Two equal rooms joined by one door

The hard box 0 < x < 14, 0 < y < 10 has a thin hard wall at x = 7, open for 3 < y < 6. Bound the lowest levels of the continuum −∇².

Bounds, including those on the lowest level's shift, are rounded outwards (lower ones down, upper ones up). Gaps and the shift come from the printed numbers.

Without the wall, the first levels are 37π²/2450 = 0.1491 and 149π²/4900 = 0.3001165. With the door shut, the first is 149π²/4900 = 0.3001165. At energy E, the mode sin qy with q = mπ/10 has κ = √(q² − E), and with unit value at the wall and zero at both ends, its slope drops there by D = 2κ coth 7κ.

Weinstein's method lowers the levels by relaxing ψ = 0 on the wall to the single condition ∫gψ dy = 0. Take g = 1 on (0, 2.75), 11 on (2.75, 3), 12 on (6, 6.25) and 2 on (6.25, 10), so that G = ∫g sin qy dy = [1 + 10 cos(11q/4) − 11 cos(3q) + 12 cos(6q) − 10 cos(25q/4) − 2 cos(10q)]/q. At E = 0.248:

m | κ | D | G | G²/D ≤
1 | 0.3864i | −1.655 | 10.0187 | −60.64
2 | 0.38312 | 0.7735 | −2.868 | 10.64
3 | 0.8002 | 1.600 | 5.734 | 20.55
4 | 1.1537 | 2.307 | 1.669 | 1.21
5 | 1.490 | 2.980 | −2.284 | 1.76
6 | 1.818 | 3.636 | −4.627 | 5.89
7 | 2.142 | 4.284 | 3.703 | 3.21
8 | 2.4634 | 4.927 | 1.585 | 0.51
9 | 2.783 | 5.566 | 0.960 | 0.17
10 | 3.102 | 6.204 | 2.501 | 1.01

The later terms add at most 14.42, for a total of at most −1.27. A negative total means that the constraint removes the one level below E, so λ₁ ≥ 0.248. From above, let ψ solve −∇²ψ = Eψ in each room. Across the door it is piecewise linear, with 0 at the ends and 4 at 3.5, 6 at 4.5 and 5 at 5.5. Its transform is F = [−8 sin(3q) + 6 sin(7q/2) + 3 sin(9q/2) + 9 sin(11q/2) − 10 sin(6q)]/q². At E = 0.263:

m | κ | D | F | F²D ≤
1 | 0.40534i | −2.582 | 12.317 | −391.7
2 | 0.3630 | 0.7351 | 3.2154 | 7.7
3 | 0.79074 | 1.5815 | −9.2596 | 135.6
4 | 1.147 | 2.294 | −4.425 | 45.0
5 | 1.4847 | 2.969 | 4.962 | 73.2
6 | 1.814 | 3.628 | 3.156 | 36.2
7 | 2.1385 | 4.277 | −1.628 | 11.4
8 | 2.4604 | 4.921 | −0.673 | 2.3
9 | 2.7805 | 5.561 | 0.274 | 0.5
10 | 3.0995 | 6.199 | −1.216 | 9.2

The later terms add at most 58.6, for a total of at most −12. This has the sign of ∫|∇ψ|² − Eψ², so λ₁ ≤ 0.263. With several functions of each kind the sums become matrices, whose negative eigenvalues count the levels. The first row below starts afresh, with a constant g on each piece of wall and a single hat function in each door, and later rows subdivide these, most finely near the wall's tips. Levels that the first row already fixes to within 0.05% are left out.

functions g, ψ | λ₁ | λ₃ | λ₅ | λ₁'s gap/shift | time
2, 1 | 0.230 to 0.270 | 0.572 to 0.593 | 0.647 to 0.763 | 96% | 0.1 s
8, 5 | 0.2566 to 0.2604 | 0.5850 to 0.5873 | 0.719 to 0.731 | 9.2% | 0.1 s
16, 11 | 0.25812 to 0.25901 | 0.5862 to 0.5867 | 0.7237 to 0.7267 | 2.1% | 0.2 s
31, 23 | 0.258517 to 0.258597 | 0.5864 to 0.5865 | 0.7249 to 0.7253 | 0.19% | 0.4 s

The shift of λ₁ from the shut room is 0.04151 to 0.04160, and the table divides by the first. This shift is also the splitting from the lowest odd state, since that ignores the door.